The electron repulsion of H₂CPH₂⁺ from energy bounds alone

H₂CPH₂⁺ has the twofold axis z pointing from C to P, and its two ends twisted by τ from the planar (yz) form. It has C–H = 1.10 Å, C–P = 1.64 Å, P–H′ = 1.40 Å, ∠HCP = 121°, ∠H′PC = 121° and τ = 0°. Ĥ is the Coulomb Hamiltonian of 8 electrons (16 more are frozen) in 9 orbitals: 2b₂² 7a₁² 3b₂² 2b₁² of Hartree–Fock (RHF) in cc-pVDZ, and the lowest 5 of the 6 virtual combinations closest to the STO-3G space. Its rounded integrals define a finite-basis problem, not the continuum one. Energies are in mEh, with totals counted from E(RHF) = −380.612 Eh. The Fock levels are 2b₂ −878 (35% on C), 7a₁ −827 (43% on C), 3b₂ −797 (38% on H′), 2b₁ −625 (60% on P), 3b₁ −75 (60% on C), 8a₁ 67 (52% on H′), 4b₂ 194 (42% on P), 9a₁ 302 (39% on P) and 10a₁ 394 (43% on C). Percentages are uncertified weights of orbitals on sets of like atoms and, below, of vectors in excitations i → a of the RHF determinant (only the largest are listed).

ψ is the lowest of 1408 ¹A₁ states (in C₂v), and A is the electron repulsion, Σ1/r_ij over pairs of the 8 active electrons (in Eh). Operators are projected on these states. Enclose ⟨A⟩ in ψ from the concavity of the lowest energy of Ĥ + λA, using a sharp floor under the second level and these trial states, found anew at each λ in fixed orbitals: configuration interaction truncated by excitation rank. Bounds are rounded outwards. Widths are taken from the printed bounds; other table entries, intermediate steps and diagnostics use unrounded values.

As exceptions, the worked example's bounds on ⟨A⟩, its δ, each λ* and ratios quoted in the text come from the printed numbers. The Ritz bound U is rounded up, and Temple's L down.

The RHF value is 9.24. A's spectrum lies between A₋ = 7.8 and A₊ = 14.01. With ψ as a trial state, the lowest ¹A₁ level of Ĥ + λ(A − 9.24) obeys E₀(λ) ≤ E₀(0) + λ(⟨A⟩ − 9.24). So ⟨A⟩ is enclosed by a Ritz bound U ≥ E₀(0) and Temple's L = E − σ²/(β − E) ≤ E₀(±λ), where E and σ are a trial state's mean energy and spread. β is the second level (at λ = 0, 86% 2b₁ → 3b₁) rounded down, and is proved by an untimed Cholesky factorization after lifting the lowest state. λ is in mEh per Eh.

CISDT (286 functions) has U = −59.0. At λ = 200, L = −92.31 − 79.948²/(282 + 92.31) ≈ −109.4, so ⟨A⟩ ≥ 9.24 + (−109.4 + 59.0)/200 ≈ 8.98. At λ = −200, L = −62.88 − 44.200²/(255 + 62.88) ≈ −69.1, so ⟨A⟩ ≤ 9.24 + (−59.0 + 69.1)/200 ≈ 9.30.
λ | E | σ | β | L | ⟨A⟩
−1000 | −694.3 | 204 | −445 | −861.7 | ≤ 10.05
−500 | −156.8 | 24.5 | 90 | −159.3 | ≤ 9.45
−200 | −62.9 | 44.2 | 255 | −69.1 | ≤ 9.30
−100 | −55.9 | 54.5 | 279 | −64.8 | ≤ 9.30
−50 | −56.2 | 59.3 | 286 | −66.6 | ≤ 9.40
0 | −59.0 | 63.7 | 290 | −70.7 | –
50 | −64.1 | 67.9 | 291 | −77.2 | ≥ 8.87
100 | −71.4 | 72.0 | 290 | −85.8 | ≥ 8.97
200 | −92.3 | 79.9 | 282 | −109.4 | ≥ 8.98
500 | −198.6 | 108 | 206 | −227.6 | ≥ 8.90
1000 | −485.7 | 178 | −57 | −560.0 | ≥ 8.73

Summed over excited states, the uncertified curvature −E₀″(0) is χ = 2×0.199²/599 (58% 7a₁ → 8a₁) + 2×0.309²/763 (55% 2b₂ → 4b₂) + 2×0.253²/820 (53% 7a₁ → 9a₁) + 2×0.274²/936 (77% 7a₁ → 10a₁) + … ≈ 0.000926. If the uncertainty δ = U − L(0) = 11.7 and χ stayed constant, ±λ would give a width of 2δ/λ + χλ, which is least, 0.29, at λ* = √(23.4/0.000926) ≈ 160. Of the actual 0.32, rounding aside, about 62% comes from curvature, 32% from the errors of L and the rest from the error of U. Upper bounds E cannot replace L: doing so at λ = ±5 would claim [9.1586, 9.1633], and miss the true 9.1564.

For each trial space, trying round λ in a range set by λ*, the excitation gap and A's spread, and with the width in units of 0.0878, the distance from RHF's 9.2442 to the uncertified true 9.1564:
trial | dimension | ms each | δ | λ* | best λ tried | lower | upper | width
RHF | 1 | <0.1 | 250 | 730 | ±200 | A₋ | 10.5 | 31
CISD | 72 | 0.5 | 16 | 190 | ±200 | 8.89 | 9.33 | 5.0
CISDT | 286 | 4 | 12 | 160 | ±200 | 8.98 | 9.30 | 3.6
CISDTQ | 737 | 44 | 0.31 | 26 | ±20 | 9.129 | 9.180 | 0.58
CISDTQ5 | 1141 | 150 | 0.14 | 17 | ±20 | 9.139 | 9.173 | 0.39
CISDTQ56 | 1356 | 310 | 0.0011 | 1.5 | ±2 | 9.1549 | 9.1579 | 0.034

From CISDT to CISDTQ56, δ shrinks 11000-fold and the width 110-fold. The RHF value, 9.244196, is first excluded by CISDTQ, and CISDTQ56 proves that correlation in this space lowers ⟨A⟩ by 0.0862 to 0.0893 Eh.

Varying C–P, with new orbitals but λ kept near its best value above, CISDTQ56 gives:
C–P | RHF value | β − U | δ | λ | lower | upper
1.64 Å | 9.244 | 351 | 0.0011 | ±2 | 9.1549 | 9.1579
1.90 Å | 8.843 | 254 | 0.0037 | ±2 | 8.7510 | 8.7563
2.20 Å | 8.443 | 170 | 0.013 | ±5 | 8.3520 | 8.3604
2.60 Å | 7.993 | 92 | 0.025 | ±10 | 7.941 | 7.953

So ⟨A⟩ falls at each step from 1.64 Å to 2.60 Å.